Raising a lower bound with T1 and T2 operators, a few at a time: 5 electrons in 4 orbitals of CH₃CH₂···F···SH with F 2.02 Å from C2 and 1.85 Å from S

The reacting complex CH₃CH₂···F···SH, with F 2.02 Å from C2 and 1.85 Å from S, in a straight line. Its heavy atoms lie in the xy plane. We keep 5 electrons in 4 delocalized ROHF/6-31G orbitals of the doublet, named by their main parts, and freeze the other 38. Filled in the mean field: 1 = σ(F–C2) − p(S), 2 = σ(F–C2) + p(S). Half filled: 3 = pz(S). Empty: 4 = σ*(F–C2).

Let a_p and b_p remove an up and a down electron from orbital p, and E_pq = a_p†a_q + b_p†b_q. Then H = Σ h_pq E_pq + ½ Σ (pq|rs) (E_pq E_rs − δ_qr E_ps) is defined by these rounded integrals, with h_pq = h_qp and (pq|rs) = (qp|rs) = (rs|pq). Any others are set to zero. That can drop small repulsion integrals, apart from their mean field, which we add to h. With that and the rounding, this H is only a model of the active space. Energies are in millihartree.
h11 = −2074, h22 = −1567, h33 = −1690, h44 = −1287, h12 = 34, h14 = −233, h24 = −187
(11|11) = 579, (11|22) = 343, (11|33) = 303, (11|44) = 431, (22|22) = 339, (22|33) = 335, (22|44) = 306, (33|33) = 476, (33|44) = 211, (44|44) = 502
(12|12) = 99, (13|13) = 7, (14|14) = 125, (23|23) = 17, (24|24) = 96, (34|34) = 4
(11|12) = 72, (11|14) = 159, (11|24) = 59, (22|12) = −24, (22|14) = 8, (22|24) = 30, (33|12) = −87, (33|14) = 6, (33|24) = 86, (44|12) = 107, (44|14) = 43, (44|24) = −70
(12|14) = 44, (12|24) = −50, (13|23) = −10, (13|34) = −4, (14|24) = 60, (23|34) = 7

E₀ is the lowest energy of this finite-basis H for 5 electrons with total spin 1/2. ⟨H⟩ is linear in the moments γ_pq = ⟨E_pq⟩ and Γ(pq|rs) = ⟨E_pq E_rs⟩ − δ_qr γ_ps, the spin-free one- and two-electron reduced density matrices (RDMs). As H is real, we can take the state to be real, with γ_pq = γ_qp and Γ(pq|rs) = Γ(rs|pq) = Γ(qp|sr). Minimizing ⟨H⟩ over all values of the moments that meet a chosen set of necessary conditions is a semidefinite program, and gives a lower bound (the variational 2-RDM method, or bootstrap).

Our operators are the excitations E_pq, the triplet excitations M_pq = √6 b_p†a_q, the singlet pairs S_pq = b_q a_p + b_p a_q, the triplet pairs T_pq = √6 a_q a_p, the hole pairs S† and T†, and c_p = √2 a_p and c†. The square roots only clear fractions. Averaging a state over all directions of its spin leaves γ and Γ unchanged, so we always do so, for trial states too. Then γ and Γ determine the averages of our operators' products, through ⟨a_p†a_q⟩ = γ_pq/2, ⟨a_p†b_r†b_s a_q⟩ = [2Γ(pq|rs) + Γ(ps|rq)]/6 and ⟨a_p†a_r†a_s a_q⟩ = [Γ(pq|rs) − Γ(ps|rq)]/6, and the same with a and b exchanged.

The N-representability conditions that we impose are:
- Sum rules, two for the number of electrons and one for the total spin: Σ γ_pp = 5, Σ_r Γ(pq|rr) = 4γ_pq and Σ Γ(pq|qp) = −4.
- The square O†O has ⟨O†O⟩ ≥ 0 for every real combination O of the operators in a chosen basis, so that their moment matrix ⟨A†B⟩ is positive semidefinite. It has a block for each type of operator, and the constant 1 counts as type E. Complete blocks give the P (S, T), Q (S†, T†) and G (E, M) conditions.

For a cubic operator O, the three-body terms cancel in the anticommutator {O†, O} = O†O + OO†, which we take as its square. So ⟨{O†, O}⟩ ≥ 0 is one more condition on the same moments (Erdahl). Cubic operators in the basis get blocks of their own, with entries ⟨{A†, B}⟩. The blocks Ec and Ma hold the products E_pq c_r (spin 1/2) and M_pq a_r (spin 3/2), and if complete they give the T2 condition. Sc and Ta hold S_pq c_r (spin 1/2) and T_pq a_r (spin 3/2), and give T1. Not all are independent, as S_pq c_r + S_qr c_p + S_rp c_q = 0.

This H is small enough to diagonalize, so we do that first. To make a trial state, we take the main kets of the exact lowest state, and optimize and round their amplitudes. This trial state, which we don't normalize, gives an upper bound. In its kets, pq creates the singlet pair a_p†b_q† + a_q†b_p†, pp creates a_p†b_p†, and a lone p creates a_p†.
ψ = 200|11 22 3⟩ − 29|11 44 3⟩ − 22|22 44 3⟩ + 20|12 44 3⟩ + 8|11 34 2⟩ − 7|14 22 3⟩
Its energy is U ≈ −5668.323, and its correlation energy, counted from its first ket, is 40. The orbitals hold 1.96, 1.94, 1.00 and 0.11 electrons, each rounded separately. By the gap we mean U minus the lower bound, and by a gain or loss a rise or fall of the lower bound. We also use E₀ to judge our progress and decide when to stop.

We start with every linear and quadratic operator in the basis. The bound is then −5674.34.

At each step we look for single operators or small groups that would rule out the current minimizer, and shortlist them, mainly by cheap estimates that use ψ. We try each candidate by solving again, and keep the one that raises the bound most per operator. Those that we show or work through are picked afterwards: the winner, and a sample that favours large gains and violations. Choices are made before rounding, and ties or very near ties are broken arbitrarily. Gains, losses and computed bounds follow from the rounded gaps, so a very small gain or loss shows as zero. Moments, matrix entries, weights and other diagnostics are each rounded from unrounded values, so they can disagree in the last digits, or show as zero when small. Numbers are computed in floating point unless they are called proved. Proved bounds are rounded outwards, and the windows between them come from the printed numbers, as do percentages. By the minimizer we mean the optimal moments, taken near their analytic centre if they aren't unique.

The dual solution is a certificate: it writes ⟨H⟩ as the bound plus nonnegative terms, such as weighted squares. A term's slack is its value in ψ, so the slacks add up to the gap and show where the bound, or ψ, falls short. In a tight certificate, an operator's square can therefore have a large weight only if the operator nearly annihilates ψ. A certificate's split into squares isn't unique, so squares that we quote in different places can come from different splits. If a square averages to −v at the minimizer, forcing it up to zero should raise the bound by about kv²/2, where k is its stiffness. A new operator often gains more than that, since it allows other squares too. One extra solve gives the stiffness of every square: 1/k = gᵀ(∇²Φ)⁻¹g, where g is the gradient of that average with respect to the independent moments, and Φ = −μ Σ log det is the interior-point solver's barrier, summed over the blocks and scalar inequalities, at the central path's point with μ = gap/200.

Step 1. The gap is 6.02. We try 22 candidates, and show 10.
Slack in each block or other part of the certificate, leaving out any that rounds to zero: E 2.4, M 0.9, S 0.8, S† 1.8, T† 0.1.
Terms with most slack, taking at most one from each block: the square of S23† + 0.47 S13† + … with weight 25 has 1.4; the square of E34 + 0.1 E32 − 0.03 E13 + 0.03 E31 + … with weight 27 has 1.3; the square of S44 − 0.38 S24 − 0.23 S14 + 0.18 S22 + … with weight 53 has 0.8.
(a) The minimizer has Γ(11|22) = 2.88 (3.81 in ψ) and Γ(12|21) = −1.43 (−1.88 in ψ; coefficient 99 in ⟨H⟩). For A = T12a4,
⟨{A†, A}⟩ = 6 − 3γ11 − 3γ22 − 3γ44 + Γ(11|22) + Γ(11|44) − Γ(12|21) − Γ(14|41) + Γ(22|44) − Γ(24|42) = −0.052
So O = A has ⟨{O†, O}⟩ = −0.052, against 0.0045 in ψ.
Adding T12a4 would give the enlarged matrix the lowest eigenvalue −0.052, whose eigenvector's square has stiffness 2200, which suggests a gain of 3.0. It gains 1.84.
(b) The minimizer has γ33 = 1.45 (1.00 in ψ). For A = S34c2 and B = S34c1,
⟨{A†, A}⟩ = 4 − 2γ22 − 2γ33 − 2γ44 + Γ(22|33) + Γ(22|44) + 2Γ(33|44) + 2Γ(34|43) = 0.000
⟨{A†, B}⟩ = −2γ12 + Γ(12|33) + Γ(12|44) = −0.053, ⟨{B†, B}⟩ = 4 − 2γ11 − 2γ33 − 2γ44 + Γ(11|33) + Γ(11|44) + 2Γ(33|44) + 2Γ(34|43) = 0.05
So O = A + 0.6B has ⟨{O†, O}⟩ = −0.046, against 0.025 in ψ.
Adding S34c1 and S34c2 would give eigenvalue −0.032 and stiffness 850, so we expect 0.44. They gain 0.41, though neither helps alone.
Gains from other candidates: E31c4, E34c1 and E34c2 → 0.36; E34c1 and E34c2 → 0.24; E43c2, E43c4 and E44c3 → 0.70; M22a4 and M42a4 → 1.78; S11c4 and S12c4 → 0.56; S13c4 and S23c4 → 0.73; S13c4, S23c4 and S34c2 → 1.00; S23c4 and S34c2 → 0.23.
We keep T12a4, which takes three electrons from σ(F–C2) − p(S), σ(F–C2) + p(S) and σ*(F–C2).

Step 2. The gap is 4.18. We try 15 candidates, and show 5.
Terms with most slack: the square of E44 + 0.98 E12 − 0.92 E24 − 1.91 + … with weight 107 has 1.5; the square of S44 − 0.44 S24 − 0.17 S14 + 0.15 S22 + … with weight 55 has 0.6.
Gains from some candidates: M22a4, M33a4 and M42a4 → 0.44; M22a4, M41a2 and M42a4 → 0.21; M22a4 and M42a4 → 0.16; S11c4, S12c4 and S24c1 → 0.14; S11c4, S22c4, S24c1 and S44c1 → 0.66.
A larger group can help where its members can't. So when progress is slow, we may also add many of a block's operators at once, and repeatedly drop those that the certificate needs least. Of the groups along the way that are small enough for one step (never over 14) and keep over 15% of the gain that the pruning starts with, we take the one that gains most per operator. Blocks that are hardly violated or lack fewer than four operators are left out. A dash means that the operators added gain too little to be worth pruning, or that pruning left no such group.
block | lowest eigenvalue if complete | missing operators | gain from all | group left by pruning | its gain | per operator
Ec | −0.056 | 64 | 3.27 | E11c1, E11c2, E11c4, E12c1, E14c2, E21c1, E21c4, E24c1, E24c2, E24c4, E33c1, E42c1, E44c1, E44c2 | 1.66 | 0.12
Ma | −0.052 | 24 | 1.22 | M11a2, M11a4, M21a2, M21a4, M22a4, M33a4, M42a4 | 1.08 | 0.15
Sc | −0.063 | 24 | 2.94 | S11c2, S11c4, S22c1, S22c4, S24c1, S44c1, S44c2 | 2.19 | 0.31
We keep S11c2, S11c4, S22c1, S22c4, S24c1, S44c1 and S44c2.

Step 3. The gap is 1.990. We try 16 candidates, and show 8.
Terms with most slack: the square of S44c1 + 0.74 S22c4 + 0.71 S24c1 − 0.7 S11c4 + … with weight 12 has 0.6; the square of S14† + 0.81 S11† − 0.79 S12† + 0.56 S24† + … with weight 43 has 0.25; the square of T13† − 0.91 T23† − 0.03 T34† with weight 43 has 0.23.
(a) The minimizer has γ24 = −0.14 (−0.03 in ψ; coefficient −374 in ⟨H⟩) and γ22 = 1.39 (1.94 in ψ). For A = M42a4 and B = M22a4,
⟨{A†, A}⟩ = 3γ44 − Γ(22|44) − 2Γ(24|42) − 3Γ(44|44) = 0.084
⟨{A†, B}⟩ = 3γ24 − 3Γ(22|24) − 3Γ(24|44) = −0.406, ⟨{B†, B}⟩ = 3γ22 − 3Γ(22|22) − Γ(22|44) − 2Γ(24|42) = 1.54
So O = A + 0.3B has ⟨{O†, O}⟩ = −0.021, against 0.010 in ψ.
Adding M22a4 and M42a4 would give eigenvalue −0.021 and stiffness 810, so we expect 0.18. They gain 0.203, though neither helps alone.
(b) The minimizer has Γ(11|22) = 2.67 (3.81 in ψ). For A = S12c4, B = S11c4, C = S22c4 and D = S44c2,
⟨{A†, A}⟩ = 4 − 2γ11 − 2γ22 − 2γ44 + 2Γ(11|22) + Γ(11|44) + 2Γ(12|21) + Γ(22|44) = 0.0560
⟨{A†, B}⟩ = −4γ12 + 4Γ(11|12) + 2Γ(12|44) = −0.1077, ⟨{B†, B}⟩ = 8 − 8γ11 − 4γ44 + 4Γ(11|11) + 4Γ(11|44) = 0.223
⟨{A†, C}⟩ = −4γ12 + 4Γ(12|22) + 2Γ(12|44) = 0.0111, ⟨{B†, C}⟩ = 4Γ(12|12) = −0.003, ⟨{C†, C}⟩ = 8 − 8γ22 − 4γ44 + 4Γ(22|22) + 4Γ(22|44) = 0.194
⟨{A†, D}⟩ = 2γ14 − 2Γ(12|24) − 2Γ(14|22) − 2Γ(14|44) = −0.202, ⟨{B†, D}⟩ = −4Γ(12|14) = 0.247, ⟨{C†, D}⟩ = 4γ24 − 4Γ(22|24) − 4Γ(24|44) = −0.541, ⟨{D†, D}⟩ = 8 − 4γ22 − 8γ44 + 4Γ(22|44) + 4Γ(44|44) = 2.14
So O = A + 0.3B + 0.3C + 0.14D has ⟨{O†, O}⟩ = −0.0043, against 0.0087 in ψ.
Adding S12c4 would give eigenvalue −0.0088 and stiffness 5700, so we expect 0.22. It gains 0.295.
Gains from other candidates: M12a4, M22a4 and M42a4 → 0.404; M22a4, M33a4 and M42a4 → 0.319; S14c2 → 0.295; S33c1 → 0.290; S33c2 → 0.033; S34c1, S34c2 and S44c3 → 0.019.
We keep S12c4, which takes three electrons from σ(F–C2) − p(S), σ(F–C2) + p(S) and σ*(F–C2). Since S12c4 takes an electron from the nearly empty σ*(F–C2), and its adjoint puts an electron into the nearly full σ(F–C2) − p(S), both nearly annihilate ψ, and its square averages to only 0.081 there. The new certificate has S12c4 in the square of S44c1 − 0.76 S24c1 + 0.62 S12c4 + 0.41 S11c4 + …, with weight 38, and its cross terms with S12c4 supply 35 of the coefficient 99 of Γ(12|21) in ⟨H⟩.

Step 4. The gap is 1.695. We try 18 candidates, and show 6.
The minimizer has γ33 = 1.49 (1.00 in ψ). For A = S34c1 and B = S23c1,
⟨{A†, A}⟩ = 4 − 2γ11 − 2γ33 − 2γ44 + Γ(11|33) + Γ(11|44) + 2Γ(33|44) + 2Γ(34|43) = 0.0764
⟨{A†, B}⟩ = −2γ24 + Γ(11|24) + 2Γ(23|34) + 2Γ(24|33) = −0.390, ⟨{B†, B}⟩ = 4 − 2γ11 − 2γ22 − 2γ33 + Γ(11|22) + Γ(11|33) + 2Γ(22|33) + 2Γ(23|32) = 1.86
So O = A + 0.2B has ⟨{O†, O}⟩ = −0.0052, against 0.085 in ψ.
Adding S23c1 and S34c1 would give eigenvalue −0.0055 and stiffness 230, so we expect 0.003. They gain 0.007, though neither helps alone.
Other candidates:
add | lowest eigenvector of the enlarged matrix | eigenvalue −v | eigenvector's square in ψ | k | kv²/2 | gain
M12a4, M22a4, M42a4 | M42a4 + 0.2 M22a4 + 0.06 M12a4 | −0.018 | 0.0091 | 1000 | 0.16 | 0.224
M22a4, M33a4, M42a4 | M42a4 + 0.2 M22a4 − 0.09 M33a4 | −0.025 | 0.011 | 710 | 0.22 | 0.235
S33c1 | 0.6 S24c1 + 0.5 S44c1 − 0.5 S11c4 + 0.05 S33c1 + … | −0.0083 | 0.013 | 5500 | 0.19 | 0.240
S34c1, S34c2 | 0.8 S34c2 + 0.5 S34c1 | −0.0021 | 0.017 | 150 | <0.001 | 0.001
S34c1, S34c2, S44c3 | 0.8 S34c2 + 0.5 S34c1 + 0.1 S44c3 | −0.022 | 0.016 | 170 | 0.041 | 0.030
We keep S33c1, which takes three electrons from σ(F–C2) − p(S) and pz(S).

Step 5. The gap is 1.455. We try 20 candidates, and show 8.
Terms with most slack: the square of S24c1 − 0.54 S11c4 + 0.35 S22c4 + 0.3 S44c1 + … with weight 33 has 0.29; the square of S23† − 0.92 S13† + 0.14 S34† with weight 37 has 0.23; the square of T13† − 0.91 T23† − 0.04 T34† with weight 26 has 0.22.
(a) The minimizer has γ24 = −0.11 (−0.03 in ψ; coefficient −374 in ⟨H⟩) and γ22 = 1.52 (1.94 in ψ). For A = M42a4, B = M22a4, C = M12a4 and D = M33a4,
⟨{A†, A}⟩ = 3γ44 − Γ(22|44) − 2Γ(24|42) − 3Γ(44|44) = 0.069
⟨{A†, B}⟩ = 3γ24 − 3Γ(22|24) − 3Γ(24|44) = −0.301, ⟨{B†, B}⟩ = 3γ22 − 3Γ(22|22) − Γ(22|44) − 2Γ(24|42) = 1.19
⟨{A†, C}⟩ = 3γ14 − Γ(12|24) − 2Γ(14|22) − 3Γ(14|44) = −0.10, ⟨{B†, C}⟩ = 3γ12 − 3Γ(12|22) − 2Γ(12|44) − Γ(14|42) = 0.02, ⟨{C†, C}⟩ = 3γ11 − 2Γ(11|22) − 2Γ(11|44) − Γ(12|21) − Γ(14|41) + Γ(22|44) − Γ(24|42) = 1.27
⟨{A†, D}⟩ = −2Γ(23|34) − Γ(24|33) = 0.17, ⟨{B†, D}⟩ = −Γ(22|33) − 2Γ(23|32) = −0.01, ⟨{C†, D}⟩ = −Γ(12|33) − 2Γ(13|32) = 0.00, ⟨{D†, D}⟩ = 3γ33 − 3Γ(33|33) − Γ(33|44) − 2Γ(34|43) = 1.72
So O = A + 0.2B + 0.1C − 0.1D has ⟨{O†, O}⟩ = −0.027, against 0.013 in ψ.
Adding M12a4, M22a4, M33a4 and M42a4 would give eigenvalue −0.029 and stiffness 890, so we expect 0.37. They gain 0.445.
(b) The minimizer has γ24 = −0.11 (−0.03 in ψ; coefficient −374 in ⟨H⟩) and γ22 = 1.52 (1.94 in ψ). For A = M42a4, B = M22a4 and C = M33a4,
⟨{A†, A}⟩ = 3γ44 − Γ(22|44) − 2Γ(24|42) − 3Γ(44|44) = 0.069
⟨{A†, B}⟩ = 3γ24 − 3Γ(22|24) − 3Γ(24|44) = −0.301, ⟨{B†, B}⟩ = 3γ22 − 3Γ(22|22) − Γ(22|44) − 2Γ(24|42) = 1.19
⟨{A†, C}⟩ = −2Γ(23|34) − Γ(24|33) = 0.17, ⟨{B†, C}⟩ = −Γ(22|33) − 2Γ(23|32) = −0.01, ⟨{C†, C}⟩ = 3γ33 − 3Γ(33|33) − Γ(33|44) − 2Γ(34|43) = 1.72
So O = A + 0.2B − 0.1C has ⟨{O†, O}⟩ = −0.020, against 0.015 in ψ.
Adding M22a4, M33a4 and M42a4 would give eigenvalue −0.022 and stiffness 720, so we expect 0.17. They gain 0.185, though none of them helps alone.
Gains from other candidates: E32c1, E34c1 and E34c2 → 0.009; E42c3, E43c2, E43c4 and E44c3 → 0.031; S23c1, S34c1 and S34c2 → 0.038; S23c1, S34c1, S34c2 and S44c3 → 0.051; S33c4 → 0.079; S34c1, S34c2 and S44c3 → 0.037.
We keep M12a4, M22a4, M33a4 and M42a4.

Step 6. The gap is 1.010. We try 22 candidates, and show 8.
Slack by part: E 0.24, M 0.14, S 0.06, S† 0.11, T† 0.09, Ma 0.14, Sc 0.23.
Terms with most slack: the square of S24c1 − 0.39 S11c4 + 0.21 S22c4 + 0.19 S44c1 + … with weight 60 has 0.19; the square of M42a4 + 0.25 M22a4 + 0.09 M12a4 − 0.06 M33a4 with weight 30 has 0.15.
The minimizer has Γ(11|33) = 2.77 (1.96 in ψ). For A = E34c1, B = E34c2 and C = E32c1,
⟨{A†, A}⟩ = 2γ33 − Γ(11|33) + Γ(11|44) + 2Γ(34|43) = 0.0382
⟨{A†, B}⟩ = −Γ(12|33) + Γ(12|44) = −0.158, ⟨{B†, B}⟩ = 2γ33 − Γ(22|33) + Γ(22|44) + 2Γ(34|43) = 0.81
⟨{A†, C}⟩ = Γ(11|24) + 2Γ(23|34) = −0.152, ⟨{B†, C}⟩ = Γ(12|24) − Γ(13|34) = 0.11, ⟨{C†, C}⟩ = 2γ33 + Γ(11|22) − Γ(11|33) + 2Γ(23|32) = 1.11
So O = A + 0.2B + 0.1C has ⟨{O†, O}⟩ = −0.0075, against 0.044 in ψ.
Adding E32c1, E34c1 and E34c2 would give eigenvalue −0.0080 and stiffness 150, so we expect 0.005. They gain 0.007, though none of them helps alone.
Other candidates:
add | eigenvector | −v | in ψ | k | kv²/2 | gain
M11a2, M11a4 | 0.8 M42a4 + 0.5 M11a2 − 0.4 M11a4 + 0.2 M22a4 + … | −0.0052 | 0.0042 | 13000 | 0.18 | 0.181
M11a2, M11a4, M32a3 | 0.8 M42a4 + 0.4 M11a2 − 0.3 M11a4 + 0.2 M22a4 + … | −0.0085 | 0.0085 | 8900 | 0.32 | 0.205
M32a3 | M42a4 + 0.2 M22a4 + 0.08 M12a4 − 0.05 M32a3 + … | −0.0034 | 0.0082 | 20000 | 0.12 | 0.070
M32a3, M41a4 | 0.9 M42a4 + 0.3 M22a4 + 0.1 M41a4 + 0.06 M12a4 + … | −0.0052 | 0.0081 | 17000 | 0.23 | 0.119
S33c4 | 0.6 S44c1 + 0.6 S24c1 + 0.4 S12c4 + 0.05 S33c4 + … | −0.00064 | 0.0020 | 120000 | 0.025 | 0.034
S34c1, S34c2 | 0.8 S34c2 + 0.6 S34c1 | −0.021 | 0.016 | 130 | 0.029 | 0.022
S34c1, S34c2, S44c3 | 0.8 S34c2 + 0.6 S34c1 + 0.07 S44c3 | −0.031 | 0.0079 | 130 | 0.062 | 0.034
We keep M11a2 and M11a4.

Step 7. The gap is 0.829. We try 22 candidates.
As a check, we then solve for each operator not yet in block Ma, with these gains: M11a3 → 0.000; M12a3 → 0.000; M13a4 → 0.000; M21a2 → 0.025; M21a3 → 0.000; M21a4 → 0.001; M22a3 → 0.000; M23a4 → 0.000; M31a2 → 0.000; M31a3 → 0.001; M31a4 → 0.000; M32a3 → 0.024; M32a4 → 0.000; M41a2 → 0.008; M41a3 → 0.000; M41a4 → 0.009; M42a3 → 0.000; M43a4 → 0.000.
And for each not yet in block Sc: S11c3 → 0.000; S12c3 → 0.000; S13c2 → 0.000; S13c4 → 0.000; S14c2 → 0.000; S14c3 → 0.000; S22c3 → 0.000; S23c1 → 0.000; S23c4 → 0.000; S24c3 → 0.000; S33c2 → 0.013; S33c4 → 0.037; S34c1 → 0.000; S34c2 → 0.000; S44c3 → 0.000.
The best of these is also the best of our candidates. We keep S33c4, which takes three electrons from pz(S) and σ*(F–C2).

Step 8. The gap is 0.792. We try 21 candidates, and show 5.
Gains from some candidates: E32c1, E34c1 and E34c2 → 0.002; M21a2 → 0.025; M32a3 → 0.022; S23c1, S34c1 and S34c2 → 0.007; S34c1 and S34c2 → 0.005.
We again try pruning whole blocks.
block | lowest eigenvalue if complete | missing operators | gain from all | group left by pruning | its gain | per operator
Ec | −0.033 | 64 | 0.178 | – | – | –
Ma | −0.0049 | 18 | 0.110 | M21a2, M21a4, M31a3, M32a3, M41a2, M41a4 | 0.110 | 0.018
Sc | −0.091 | 14 | 0.013 | – | – | –
We keep M21a2, which takes two electrons from σ(F–C2) − p(S) and σ(F–C2) + p(S) and puts one into σ(F–C2) + p(S).

Step 9. The gap is 0.767. We try 21 candidates, and show 8.
add | eigenvector | −v | in ψ | k | kv²/2 | gain
E23c4, E43c4, E44c3 | 0.9 E43c4 + 0.4 E44c3 + 0.08 E23c4 | −0.014 | 0.0073 | 20 | 0.002 | 0.001
E31c4, E34c1, E34c2 | E34c1 + 0.2 E34c2 + 0.2 E31c4 | −0.0047 | 0.045 | 19 | <0.001 | 0.000
E32c1, E34c1, E34c2 | E34c1 + 0.2 E34c2 + 0.1 E32c1 | −0.019 | 0.044 | 15 | 0.003 | 0.002
E43c2, E43c4, E44c3 | 0.9 E43c4 + 0.4 E44c3 + 0.08 E43c2 | −0.016 | 0.016 | 21 | 0.003 | 0.002
E43c4, E44c3 | 0.9 E43c4 + 0.4 E44c3 | −0.0040 | 0.014 | 21 | <0.001 | 0.000
M32a3 | 0.8 M42a4 + 0.4 M11a2 − 0.3 M11a4 − 0.05 M32a3 + … | −0.0041 | 0.0078 | 1600 | 0.013 | 0.018
S23c1, S34c1, S34c2 | 0.8 S34c1 + 0.7 S34c2 + 0.09 S23c1 | −0.042 | 0.015 | 15 | 0.013 | 0.006
S34c1, S34c2 | 0.8 S34c2 + 0.6 S34c1 | −0.031 | 0.016 | 15 | 0.007 | 0.003
We keep M32a3, which takes two electrons from σ(F–C2) + p(S) and pz(S) and puts one into pz(S).

Step 10. The gap is 0.749. We try 15 candidates, and show 7.
Slack by part: E 0.04, M 0.10, S 0.07, S† 0.10, T† 0.08, Ma 0.16, Sc 0.20.
add | eigenvector | −v | in ψ | k | kv²/2 | gain
M21a4, M31a3, M41a2 | 0.7 M42a4 + 0.5 M21a4 − 0.4 M11a2 + 0.3 M22a4 + … | −0.0021 | 0.0032 | 9000 | 0.020 | 0.028
M21a4, M31a3, M41a2, M41a4 | 0.7 M21a4 + 0.5 M42a4 − 0.4 M41a4 + 0.2 M22a4 + … | −0.0044 | 0.0049 | 4300 | 0.042 | 0.067
M21a4, M41a2 | 0.6 M42a4 − 0.5 M11a2 + 0.4 M21a4 + 0.3 M11a4 + … | −0.0015 | 0.0039 | 8900 | 0.010 | 0.011
M21a4, M41a2, M41a4 | 0.7 M42a4 + 0.5 M21a4 − 0.3 M11a2 + 0.2 M22a4 + … | −0.0018 | 0.0058 | 7700 | 0.012 | 0.022
M41a4 | 0.7 M11a2 − 0.5 M11a4 + 0.4 M42a4 − 0.2 M41a4 + … | −0.00048 | 0.0013 | 18000 | 0.002 | 0.005
S13c4, S14c3, S23c4 | 0.8 S23c4 + 0.5 S13c4 − 0.2 S14c3 | −0.0088 | 0.0057 | 46 | 0.002 | 0.002
S13c4, S14c3, S23c4, S24c3 | 0.7 S23c4 + 0.5 S13c4 − 0.4 S24c3 − 0.3 S14c3 | −0.017 | 0.0062 | 25 | 0.004 | 0.003
We keep M21a4, M31a3, M41a2 and M41a4. To see why M21a4 and M41a2 go together, note that M21a4|11 44 3⟩ = −M41a2|11 22 3⟩. These kets have amplitudes −29 and 200 in ψ, so they cancel in M21a4 − 0.14 M41a2. Its square averages to 0.0048 in ψ, against 0.12 for M21a4 alone. The new certificate has M41a2 in the square of M21a4 + 0.69 M42a4 − 0.47 M11a2 − 0.14 M41a2 + …, with weight 15.

With 23 operators added, the bound is −5669.005 and the gap is 0.682. We stop here, after trying two more steps and undoing them, because they gain little per operator. The first one's best candidate, S14c3, S23c1, S34c1, S34c2 and S44c3, would gain 0.003, which is only 0.0006 per operator. In that step we also tried adding many operators at once and pruning them. Along the way we also measured S11c3, S12c3, S13c2, S13c4, S14c2, S14c3, S22c3, S23c1, S23c4, S24c3, S33c2, S34c1, S34c2 and S44c3 together, which would have gained 0.013. That is more per operator than that candidate, but we passed them over for gaining too little in all.

To judge what completing one block would gain, we can add up kv²/2 over the negative eigenvectors that it would have at the last minimizer:
block | lowest eigenvalue | Σ kv²/2 | gain
Ec | −0.0027 | 0.19 | 0.186
Ma | 0 | 0 | 0.000
Sc | −0.020 | 0.011 | 0.013
Ta | 0.0052 | 0 | 0.000
Completing every cubic block would leave a gap of 0.493.

To see which of the first 9 choices still matter, we take each out of the final basis in turn:
operators | gain when added | loss if removed now
T12a4 | 1.84 | 0.000
S11c2, S11c4, S22c1, S22c4, S24c1, S44c1, S44c2 | 2.19 | 2.274
S12c4 | 0.295 | 0.188
S33c1 | 0.240 | 0.067
M12a4, M22a4, M33a4, M42a4 | 0.445 | 0.508
M11a2, M11a4 | 0.181 | 0.094
S33c4 | 0.037 | 0.020
M21a2 | 0.025 | 0.055
M32a3 | 0.018 | 0.065

A cheaper search takes the candidate with the highest score per operator at each step, without trying the others. Let −v be the lowest eigenvalue that the candidate's block would have at the minimizer, and s the average in ψ of that eigenvector's square. To offset the factors √6, we divide the violations in blocks Ma and Ta by 1.5 before comparing them. From the same start, each score picks up to 14 operators, and stops sooner if it finds no candidate that fits. These are its picks, and the gap after each:
By the violation v: T12a4 → 4.18; S11c4, S22c4, S24c1 and S44c1 → 3.52; S11c2, S22c1 and S44c2 → 1.990; S33c1 → 1.700; S12c4 → 1.455; S34c1, S34c2 and S44c3 → 1.418; S23c1 → 1.404.
By the relative violation v/(v + s): T12a4 → 4.18; M22a4 and M42a4 → 4.02; M33a4 → 3.74; M12a4 → 3.63; M11a2 and M21a4 → 3.38; M41a2 → 3.15; M11a4 and M21a2 → 3.05; M41a4 → 3.02; S11c4 and S12c4 → 2.891; M31a3 → 2.821.
By their product v²/(v + s): T12a4 → 4.18; S11c4, S22c4, S24c1 and S44c1 → 3.52; S11c2, S22c1 and S44c2 → 1.990; S33c1 → 1.700; S12c4 → 1.455; S23c1, S34c1, S34c2 and S44c3 → 1.404.
By the estimate kv²/2, capped at gap × v/(v + s): T12a4 → 4.18; S11c4, S22c4, S24c1 and S44c1 → 3.52; S11c2, S12c4, S22c1 and S44c2 → 1.695; S33c1 → 1.455; M12a4, M22a4, M33a4 and M42a4 → 1.010.
The search above, which also added many operators at once and pruned them, left 1.010 after 14 operators.

The sum-of-squares certificate for the conditions that we chose, rounded to rational numbers and verified in exact arithmetic, proves E₀ ≥ −5669.006. These are some of its main squares:
weight | operator | slack
117 | S11† + 0.76 S14† + 0.27 S12† + 0.24 S22† + … | 0.01
44 | S44 + 0.2 S12 + 0.17 S14 + 0.15 S22 + … | 0.08
69 | S24c1 − 0.37 S11c4 − 0.3 S44c1 − 0.13 S44c2 + … | 0.14
40 | S44c1 + 0.52 S12c4 + 0.51 S22c4 + 0.34 S44c2 + … | 0.03
23 | M42a4 + 0.48 M21a4 − 0.36 M11a4 + 0.32 M11a2 + … | 0.13
10 | M11a2 − 0.96 M21a4 − 0.5 M11a4 + 0.27 M41a4 + … | 0.02
Note that S44|11 44 3⟩ = S22|11 22 3⟩. These kets have amplitudes −29 and 200 in ψ, so they cancel in S44 + 0.14 S22. Its square averages to 0.12 in ψ, against 0.20 for S44 alone.
Since M21a4 puts an electron into the nearly full σ(F–C2) + p(S), and its adjoint puts an electron into the nearly full σ(F–C2) − p(S), both nearly annihilate ψ, and its square averages to only 0.12 there.

With the trial state, we have proved −5669.006 ≤ E₀ ≤ −5668.323, a window of 0.683, or 1.7% of ψ's correlation energy. Our earlier diagonalization gave E₀ ≈ −5668.393, so the lower bound is off by 0.613 and the upper by 0.070.